Free energy of a mixed-spin Heisenberg cluster of six sites

Quantum spins a, b, c, d of size 1 and e, f of size 3/2 have H = ΣJ S·S′ = −2 (a·e + a·f + b·e + b·f + c·e + c·f + d·e + d·f). With ħ and Boltzmann's constant 1, bound F = −T ln Z at T = 4.

Bounds are rounded outwards (lower ones down, upper ones up), and the gaps between them come from the printed numbers.

There are 3⁴ × 4² = 1296 states. With X = S(S + 1) = 2 and 15/4, the means mₙ of Hⁿ over them are m₁ = 0, m₂ = ΣJ²XX′/3 = (8×4×2×(15/4))/3 = 80 and, with no triangles, m₃ = −ΣJ³XX′/6 = −(−8×8×2×(15/4))/6 = 80. Exact integer traces give the next ones as 21760, 70080, 28094720/3, 180051200/3.

Adding angular momenta, −2 e·(a + b + c + d) ≥ −12 and −2 f·(a + b + c + d) ≥ −12, so H ≥ −24. Likewise −2 e·(a + b + c + d) ≤ 15 and −2 f·(a + b + c + d) ≤ 15, so H ≤ 30.

Z/1296 is the mean over the spectrum of φ(x) = exp(−(1/4)x), whose derivatives alternate in sign. A Gauss, Radau or Lobatto rule replaces the spectrum by a few weighted nodes with the same first K moments. It fixes none, one or both of those two ends as nodes, and the others are the roots of an orthogonal polynomial. By Hermite's remainder it overestimates Z if it has a node at −24, and otherwise underestimates it.
K = 2: Radau gives (5/41) φ(−24) + (36/41) φ(10/3) ≈ 49.20 + 0.38, so F ≥ −44.283.
   Radau gives (45/49) φ(−8/3) + (4/49) φ(30) ≈ 1.789 + 5×10⁻⁵, so F ≤ −30.994.
K = 3: Lobatto gives (395/5319) φ(−24) + 0.8848 φ(5/8) + (52/1269) φ(30) ≈ 29.96 + 0.76 + 2×10⁻⁵, so F ≥ −42.368.
   Gauss, from the roots of x² − x − 80, gives 0.52791 φ((1 − √321)/2) + 0.4721 φ((1 + √321)/2) ≈ 4.3742 + 0.0444, so F ≤ −34.611.
K = 4: Radau, from the roots of 65x² − 638x − 3290, gives 0.038616 φ(−24) + 0.7000 φ(−3.735) + 0.2614 φ(13.55) ≈ 15.579 + 1.781 + 0.009, so F ≥ −40.087.
   Radau, from the roots of 79x² + 494x − 4792, gives 0.34148 φ(−11.519) + 0.6397 φ(5.266) + 0.01883 φ(30) ≈ 6.082 + 0.171 + 1×10⁻⁵, so F ≤ −36.000.
K = 5: Lobatto, from the roots of 3607x² − 9538x − 198736, gives 0.027844 φ(−24) + 0.54281 φ(−6.2174) + 0.4181 φ(8.862) + 0.01128 φ(30) ≈ 11.233 + 2.569 + 0.046 + 6×10⁻⁶, so F ≥ −39.181.
   Gauss, from the roots of 191x³ − 524x² − 51428x + 26640, gives 0.17013 φ(−15.368) + 0.7019 φ(0.5158) + 0.1280 φ(17.60) ≈ 7.931 + 0.617 + 0.002, so F ≤ −37.251.
K = 6: Radau, from the roots of x³ − 15.60x² − 143.1x + 790.1, gives 0.020324 φ(−24) + 0.3508 φ(−9.219) + 0.5614 φ(4.146) + 0.06747 φ(20.67) ≈ 8.199 + 3.516 + 0.199 + 0.0004, so F ≥ −38.580.
   Radau, from the roots of x³ + 7.61632x² − 204.475x − 488.929, gives 0.104479 φ(−17.6377) + 0.6386 φ(−2.258) + 0.24952 φ(12.28) + 0.0073583 φ(30) ≈ 8.5905 + 1.1230 + 0.0116 + 4×10⁻⁶, so F ≤ −37.766.

Twenty traces took 0.7 s. Gaps are relative to −T ln 1296 − F, which is 9.57 at the last row's midpoint, and some odd K are skipped.
K | F ≥ | F ≤ | gap
6 | −38.580 | −37.766 | 8.5%
7 | −38.356 | −38.050 | 3.2%
8 | −38.275 | −38.172 | 1.1%
9 | −38.247 | −38.215 | 0.33%
10 | −38.2392 | −38.2310 | 0.086%
12 | −38.23649 | −38.23607 | 0.0044%
14 | −38.236360 | −38.236345 | 0.00016%
15 | −38.2363562 | −38.2363535 | 2.8×10⁻⁵%

The susceptibility has χT = tr M²e^(−H/T)/Z, with M = ΣSᶻ. The same rules bound that trace, on the spectrum weighted by M², and it is divided by the opposite bound on Z. The mean of M² over all states is ΣX/3 = 31/6, that of M²H is (2/9)ΣJXX′ = −80/3, and higher powers of H give 560, −20000/3, 1478720/9, −7546880/3. With K = 12:
T | F ≥ | F ≤ | χT ≥ | χT ≤
16 | −117.145 | −117.144 | 7.137 | 7.138
8 | −62.274 | −62.273 | 9.652 | 9.653
4 | −38.237 | −38.236 | 14.445 | 14.448
2 | −29.73 | −29.69 | 17.79 | 18.16
1 | −26.74 | −26.55 | 17.22 | 21.93